Intermediate Hamiltonians for the Morse potential

In the continuum in three dimensions, H = −∇² + V(r) (ħ = 1, mass ½), with V(r) = 300(2e^(−2r) − 2e^(−r)). Bound the lowest level E with ℓ = 0 and with ℓ = 1, by splitting off a solvable Coulomb Hamiltonian H₀ and projecting the rest on N functions. Errors, in brackets, are relative to the binding energy.

Bounds are rounded outwards (lower ones down, upper ones up), and the Sturmians' κ and Z in the safe direction. Errors come from the printed numbers.

Write H = H₀ + W with W > 0. By Cauchy–Schwarz, W ≥ Σ|i⟩(B⁻¹)ᵢⱼ⟨j| for any N functions, where Bᵢⱼ = ⟨i|1/W|j⟩. Bazley takes H₀'s lowest eigenstates, so the levels are bounded below by those of an N×N matrix, but capped at the first level of H₀ that is left out. Ritz's upper bound uses ⟨i|W|j⟩ in place of B⁻¹. Integrals and eigenvalues are enclosed in interval arithmetic, and errors are measured from the middle of a validated node count's interval. The tables give that matrix's lowest eigenvalue, the cap, and the resulting bounds.

For ℓ = 0, −137.991 < E < −137.990, and the next level is between −115.5 and −115.4. The base potential −165/r leaves W = 165/r − 600e^(−r) + 600e^(−2r). H₀'s levels begin −6806.25, −27225/16 and −756.25, and its first two reduced radial functions are r e^(−165r/2) and (1 − 165r/4)r e^(−165r/4). In the first, ⟨1/W⟩ ≈ 0.0001104731, whose inverse 9051.98 replaces ⟨W⟩ ≈ 13602.0. For N = 2, with normalized functions, B ≈ [[0.000110473, −0.0000415822], [−0.0000415822, 0.000452263]] and B⁻¹ ≈ [[9376.48, 862.097], [862.097, 2290.37]].
N | matrix's lowest | cap | lower | Ritz | lower, next level
1 | 2245.7 | −27225/16 | −1702 (1130%) | 6796 (5020%) | −1702 (1370%)
2 | 266.2 | −756.25 | −757 (449%) | 391 (383%) | −757 (556%)
3 | 7.7 | −27225/64 | −426 (209%) | 37 (127%) | −426 (269%)
4 | −77.8 | −272.25 | −273 (98%) | −63 (54%) | −273 (136%)
6 | −137.8943 | −27225/196 | −138.91 (0.67%) | −132.8 (3.8%) | −139 (20%)
The cap sets the lower bound on E at N = 1, 2, 3, 4 and 6.

Bound Coulomb states are not complete, but the Sturmians Sₙ, which are r e^(−κr) times Laguerre polynomials orthonormal in the weight 1/r, are. With a base −Z/r, they make H₀ + κ² diagonal, with entries 2κ(n + 1) − Z for n = 0, 1, …. Projecting W on Sₙ/r then proves E ≥ −κ² if that diagonal plus B⁻¹ is positive, and no omitted entry is negative. Any Z ≥ 157 keeps W positive, and Z is taken about as large as the omitted entries allow. The Ritz column uses its own κ, at which −κ² is its result. For N = 1, κ = 41.3 and Z = 165 give the entries −82.4 and 0.2, and B⁻¹ ≈ 164.506 lifts the first to 82. For N = 2, κ = 27.5 and Z = 165 give the entries −110, −55 and 0. Then B ≈ [[0.00610066, −0.0000547058], [−0.0000547058, 0.00621333]], and the sum [[53.9296, 1.44333], [1.44333, 105.957]] has determinant 5700.
N | κ | Z | lower | Sturmian Ritz | time
1 | 41.3 | 165 | −1706 (1140%) | −43 (69%) | 70 ms
2 | 27.5 | 165 | −757 (449%) | −79 (43%) | 0.2 s
3 | 20.7 | 165 | −429 (211%) | −104 (25%) | 0.4 s
4 | 16.5 | 165 | −273 (98%) | −120 (13%) | 0.5 s
6 | 11.786 | 165 | −138.91 (0.67%) | −135.8 (1.6%) | 1 s
From below, these Sturmians don't beat the best result with six bound states.

For ℓ = 1, −133.71382 < E < −133.71380, and the next level is between −110.72 and −110.71. With the base −165/r, H₀'s levels begin −27225/16, −756.25 and −27225/64, and its first two reduced radial functions are r²e^(−165r/4) and (1 − 55r/4)r²e^(−55r/2). In the first, ⟨1/W⟩ ≈ 0.000374681, whose inverse 2668.94 replaces ⟨W⟩ ≈ 3370.48. For N = 2, with normalized functions, B ≈ [[0.0003746808, −0.0001407596], [−0.0001407596, 0.001011160]] and B⁻¹ ≈ [[2816.22, 392.035], [392.035, 1043.54]].
N | matrix's lowest | cap | lower | Ritz | lower, next level
1 | 967.4 | −756.25 | −757 (466%) | 1669 (1350%) | −757 (584%)
2 | 131.0 | −27225/64 | −426 (219%) | 199 (249%) | −426 (285%)
3 | −42.9 | −272.25 | −273 (104%) | −17 (87%) | −273 (147%)
4 | −108.8 | −3025/16 | −190 (42%) | −94 (30%) | −190 (72%)
6 | −133.854 | −27225/256 | −133.86 (0.11%) | −133.56 (0.12%) | −112.5 (1.6%)
The cap sets the lower bound on E at N = 1, 2, 3 and 4.

With Sturmians, the entries are 2κ(n + 2) − Z. For N = 1, κ = 27.5 and Z = 165 give the entries −55 and 0, and B⁻¹ ≈ 161.556 lifts the first to 110. For N = 2, κ = 20.7 and Z = 165 give the entries −82.2, −40.8 and 0.6. Then B ≈ [[0.006283106, −0.0002128782], [−0.0002128782, 0.006593838]], and the sum [[77.1312, 5.14392], [5.14392, 111.023]] has determinant 8500.
N | κ | Z | lower | Sturmian Ritz | time
1 | 27.5 | 165 | −757 (466%) | −56 (58%) | 80 ms
2 | 20.7 | 165 | −429 (221%) | −88 (34%) | 0.2 s
3 | 16.5 | 165 | −273 (104%) | −110 (18%) | 0.4 s
4 | 13.8 | 165 | −191 (43%) | −123.8 (7.4%) | 0.6 s
6 | 11.56374 | 185 | −133.7201 (0.0047%) | −133.24 (0.35%) | 0.8 s
From below, six Sturmians beat the best result with six bound states.